Bounds on the charge gap of 7-azaindole in the Hubbard model

The molecule is C₇H₆N₂, with the SMILES c1cnc2[nH]ccc2c1. Its nine heavy atoms, numbered in that order, have one π orbital each, and the 10 bonds are 1–2–…–9, 1–9 and 4–8. The Hamiltonian is H = −t Σ hᵢⱼ + Σ εᵢnᵢ + U Σ nᵢ↑nᵢ↓, where hᵢⱼ = Σσ (c†ᵢσ cⱼσ + h.c.) hops along a bond. Here t = 1 and U = 1.5, so energies are in units of t. The site energy εᵢ is −0.5 on nitrogen 3, −2.25 on nitrogen 5, and 0 elsewhere.

E(N) is the lowest energy of this finite lattice model with N π electrons and any spin. We bound Δ = E(11) + E(9) − 2E(10), the model's ionization energy less its electron affinity.

Bounds are rounded outwards (lower ones down, upper ones up). Differences and percentages come from the printed numbers.

The Hückel levels are −3.1086, −1.9880, −1.4502, −0.9608, −0.6320, 0.7394, 1.1163, 1.4250 and 2.1090, so 10 free electrons close a shell below a gap of 1.3714. Atom by atom, the frontier orbitals are (0.04, 0.35, 0.18, −0.32, −0.14, 0.56, 0.49, −0.24, −0.32) at −0.6320 and (0.13, 0.43, −0.45, 0.13, 0.10, −0.42, 0.21, 0.26, −0.53) at 0.7394.

energy | N = 9 | N = 10 | N = 11 | second difference
free electrons | −15.6472 | −16.2792 | −15.5398 | 1.3714
least interaction energy | 0 | 1.5 | 3 | 0
best determinant found (upper bounds) | −12.091 | −11.920 | −10.418 | 1.331
Lanczos vector (upper bounds) | −12.349 | −12.215 | −10.661 | 1.420

The Lanczos vectors have spins 1/2, 0 and 1/2. To prove Δ > 0, lower bounds on E(9) and E(11) must add up to more than 2×(−12.215) = −24.430. For each N we minimize ⟨H⟩ over moments for which ⟨A†B⟩ is a positive semidefinite matrix and ⟨A†(Σnᵢ − N)⟩ = 0, and verify the dual solution in interval arithmetic. For N = 9 and 11 every multiplet has a member with total Sᶻ = ½, so that is fixed too. Rung 0 draws A and B from 1, cᵢσ, nᵢ, nᵢ↑nᵢ↓, cᵢ↑cᵢ↓ and the spins Sᵢ, and each later rung adds a family, all together with adjoints, spin-rotated images and i ↔ j.

rung | added | most moments | seconds | E(9) ≥ | E(10) ≥ | E(11) ≥ | Δ ≥ | Δ ≤
0 | – | 495 | 0.4 | −14.716 | −14.758 | −12.536 | −2.822 | 6.506
1 | nᵢ↓cᵢ↑ on the 9 atoms | 711 | 0.8 | −12.649 | −12.384 | −10.919 | 0.862 | 1.758
2 | Sᶻᵢcⱼ↑ + S⁻ᵢcⱼ↓ on the 10 bonds | 1644 | 6.2 | −12.483 | −12.289 | −10.765 | 1.182 | 1.568
3 | Sᶻᵢcₖ↑ + S⁻ᵢcₖ↓ on the 13 pairs i, k two bonds apart | 3859 | 60 | −12.435 | −12.260 | −10.733 | 1.262 | 1.510

Rung 1 is the first to prove Δ > 0. By the last, 10 electrons are favoured over both 9 and 11 for every chemical potential between −12.215 + 12.435 = 0.220 and −10.733 + 12.215 = 1.482. The last brackets on the three energies are 0.086, 0.045 and 0.072 wide, which makes that on Δ 0.248 wide, or 17% of the trial states' |Δ|.

Rung 2 gives these bounds when it is told less about the sector.

rung 2 with | E(9) ≥ | E(10) ≥ | E(11) ≥ | Δ ≥ | Δ ≤
no condition on Sᶻ | −12.532 | −12.289 | −10.816 | 1.082 | 1.568
only ⟨Σnᵢ⟩ = N | −12.532 | −12.289 | −10.816 | 1.082 | 1.568

These are some of the last rung's uncertified moments, with the trial states' in brackets.

moment | N = 9 | N = 10 | N = 11
⟨n₁⟩ | 0.974 (0.994) | 1.024 (1.024) | 1.093 (1.083)
⟨n₂⟩ | 0.883 (0.883) | 0.978 (0.976) | 1.138 (1.140)
⟨n₃⟩ | 1.085 (1.100) | 1.167 (1.168) | 1.367 (1.387)
⟨n₄⟩ | 0.894 (0.895) | 0.973 (0.972) | 1.025 (1.013)
⟨n₅⟩ | 1.631 (1.636) | 1.718 (1.719) | 1.746 (1.740)
⟨n₆⟩ | 0.777 (0.746) | 1.001 (1.001) | 1.131 (1.128)
⟨n₇⟩ | 0.886 (0.866) | 1.104 (1.106) | 1.169 (1.166)
Σ⟨nᵢ↑nᵢ↓⟩ | 1.876 (1.978) | 2.443 (2.497) | 2.990 (3.070)